A band-filling lower bound for the Kondo lattice model on the simple cubic lattice at n = 1

Spin-½ electrons move on an infinite three-dimensional lattice. Each site i also has a localized spin ½, labelled i′. The bond vectors, in the lattice basis, are (1,0,0), (0,1,0), (0,0,1). Each site has six bonds.

  H = −Σ_bonds t T_ij + Σ_sites J_K S_i·S_i′,

with T_ij = Σ_σ (c†_iσ c_jσ + h.c.), n_i = n_i↑ + n_i↓ and S_i the spin at i. Here t = 1 and J_K = 2. There is n = 1 electron per site, and e is the ground-state energy per site. How well does Pauli's principle for composite fermions bound e?

Bounds are rounded outwards (lower ones down, upper ones up). Gaps and percentages come from the printed numbers.

All sites are equivalent, so a ground state averaged over lattice symmetries and spin rotations has ⟨n_iσ⟩ = 1/2. Let F_i = (S_i′·σ)c_i, with σ the Pauli matrices, and y = S_i·S_i′. Summed over spin, c†F = 2y and F†F = (3/4)n_i − 2y. The mean anticommutators are 1 for c and 3/4 − 2⟨y⟩ for F, with no cross term, and ⟨y⟩ ≥ −3/4 makes the latter at most 9/4. For any μ and λ, H − (μ − 3λ/4)N is a quadratic form in (c, F), and each level ε of the hopping matrix gives it the block [[ε − μ, 0.5 + λ/2], [0.5 + λ/2, λ]]. Since 0 ≤ A†A ≤ {A, A†} for any sum A of these operators, the matching block of occupations lies between 0 and diag(1, 9/4). Its least energy f is the sum of the negative eigenvalues of that diagonal matrix times the form's block. They solve E² − τE + D = 0, with τ the product's trace and D its determinant. With both spins,
  e ≥ μ − 0.75λ + 2 avg f(ε),
where avg is the mean over the levels.

The band is ε = −2 cos k₁ − 2 cos k₂ − 2 cos k₃. Let w sum the products of t over the walks of j steps from the origin to each site. By j:
    1: 1 on (−1,0,0), (0,−1,0), (0,0,−1), (0,0,1), (0,1,0), (1,0,0). Σw² = 6.
    2: 6 on (0,0,0); 2 on (−1,−1,0), (−1,0,−1), (−1,0,1), (−1,1,0), (0,−1,−1), (0,−1,1), (0,1,−1), (0,1,1), (1,−1,0), (1,0,−1), (1,0,1), (1,1,0); 1 on (−2,0,0), (0,−2,0), (0,0,−2), (0,0,2), (0,2,0), (2,0,0). Σw² = 90.
    3: 15 on 6 sites; 6 on 8 sites; 3 on 24 sites; 1 on 6 sites. Σw² = 1860.
    4: 90 on (0,0,0); 48 on 12 sites; 28 on 6 sites; 12 on 24 sites; 6 on 12 sites; 4 on 24 sites; 1 on 6 sites. Σw² = 44730.
    5: 310 on 6 sites; 180 on 8 sites; 110 on 24 sites; 45 on 6 sites; 30 on 24 sites; 20 on 24 sites; 10 on 24 sites; 5 on 24 sites; 1 on 6 sites. Σw² = 1172556.
    6: 1860 on (0,0,0); 1200 on 12 sites; 795 on 6 sites; 480 on 24 sites; 300 on 12 sites; 210 on 24 sites; 90 on 8 sites; 66 on 6 sites; 60 on 48 sites; 30 on 24 sites; 20 on 12 sites; 15 on 24 sites; 6 on 24 sites; 1 on 6 sites. Σw² = 32496156.
The moment M_j = avg ε^j is (−1)^j w at the start, and M_2j = Σw². So M_2 = 6, M_4 = 90, M_6 = 1860 and M_8 = 44730, and odd ones vanish.

A site's |t| add up to 6, so x = ε/6 lies in [−1, 1], and any polynomial p(x) ≤ f there gives a bound. It suffices that p ≤ 0, p ≤ τ and p² − τp + D ≥ 0, which exact root isolation confirms. The mean of x^j is M_j/6^j, shown rounded where it is long.
  μ = −0.2, λ = 0.1: τ = ε + 0.425, D = 0.225ε − 0.635625, p = −3.047x² + 3.025x − 0.757, and −0.275 + 2(−0.757 − 3.047 × 1/6) gives e ≥ −2.8047.
  μ = −0.3, λ = 0.1: τ = ε + 0.525, D = 0.225ε − 0.613125, p = 1.499x⁴ − 0.009x³ − 3.771x² + 2.916x − 0.636, and −0.375 + 2(−0.636 − 3.771 × 1/6 + 1.499 × 5/72) gives e ≥ −2.6959.
  μ = −0.2, λ = 0.1: τ = ε + 0.425, D = 0.225ε − 0.635625, p = −2.323x⁶ + 0.151x⁵ + 4.27x⁴ − 0.235x³ − 4.486x² + 3.049x − 0.639, and −0.275 + 2(−0.639 − 4.486 × 1/6 + 4.27 × 5/72 − 2.323 × 0.039866) gives e ≥ −2.6405.
For the last, with each entry rounded from its exact value:
ε | τ | D | roots | f | p
−6 | −5.575 | −1.986 | −5.911, 0.336 | −5.911 | −6.143
−4.5 | −4.075 | −1.648 | −4.446, 0.371 | −4.446 | −4.448
−3 | −2.575 | −1.311 | −3.010, 0.435 | −3.010 | −3.030
−1.5 | −1.075 | −0.973 | −1.661, 0.586 | −1.661 | −1.662
0 | 0.425 | −0.636 | −0.613, 1.038 | −0.613 | −0.639
1.5 | 1.925 | −0.298 | −0.144, 2.069 | −0.144 | −0.145
3 | 3.425 | 0.039 | 0.012, 3.413 | 0 | −0.030
4.5 | 4.925 | 0.377 | 0.078, 4.847 | 0 | −0.001
6 | 6.425 | 0.714 | 0.113, 6.312 | 0 | −0.213

Upper bounds come from trial states. Uncorrelated sites, filled at random so as to minimize just the on-site terms, have energy −1.5. A Fermi sea among frozen local spins (hardly any net spin) gives e ≤ −2.1119. Separate rods holding 1/2 of the bonds, in matrix-product states of bond dimension 50, give e ≤ −1.9827. A gap is the distance from a lower bound to −2.1119, relative to the energy −1.5 + 2.1119 = 0.6119 gained over the uncorrelated sites.

Higher degrees use longer walks:
highest degree allowed | μ | λ | lower bound | gap | seconds
2 | −0.2 | 0.1 | −2.8047 | 113% | 0.2
4 | −0.3 | 0.1 | −2.6959 | 95% | 0.2
6 | −0.2 | 0.1 | −2.6405 | 86% | 0.2
8 | −0.18 | 0.11 | −2.6282 | 84% | 0.2
12 | −0.18 | 0.09 | −2.6157 | 82% | 0.3
16 | −0.17 | 0.1 | −2.6139 | 82% | 0.5
24 | −0.17 | 0.09 | −2.6132 | 82% | 0.8

Bounding the two parts of H separately gives −2.0252 for the free band (at degree 24) and −1.5 for the on-site term, or −3.5252 together, a gap of 231%. The table's last row closes 65% of that. With λ = 0, which leaves out the identity for F†F, degree 24 gives −2.6483 in place of −2.6132.

Anderson's bound instead spreads one cell of H over equivalent terms of an operator h on the sites 000 001 010 011, numbered from 1, and takes its lowest level over all particle numbers. Sites are named by position, so 100 is the site at (1,0,0). The best weights round to
  h = −3(T_12 + T_13 + T_24 + T_34)/4 + 2(S_1·S_1′ + S_2·S_2′ + S_3·S_3′ + S_4·S_4′)/4.
With 0, 1, 2, … electrons the lowest levels are about 0.00, −1.72, −3.08, −3.36, −3.595, −3.36, −3.08, −1.72, 0.00. The proved minimum gives e ≥ −3.5949.
Below, J_K varies, and new upper bounds are from mean-field states or uncorrelated sites.
J_K | separate parts | degree 24 | cluster | upper bound
0.5 | −2.4002 | −2.0739 | −3.1303 | −2.0048
1 | −2.7752 | −2.2051 | −3.2718 | −2.0357
2 | −3.5252 | −2.6132 | −3.5949 | −2.1119
4 | −5.0252 | −3.7219 | −4.4313 | −3.0000
8 | −8.0252 | −6.3905 | −6.7674 | −6.0000
The cluster never beats the degree-24 bound here.

Result: −2.6132 ≤ e ≤ −2.1119, a gap of 82%. The lower bound comes from band filling at degree 24, by a separate certificate that is not shown.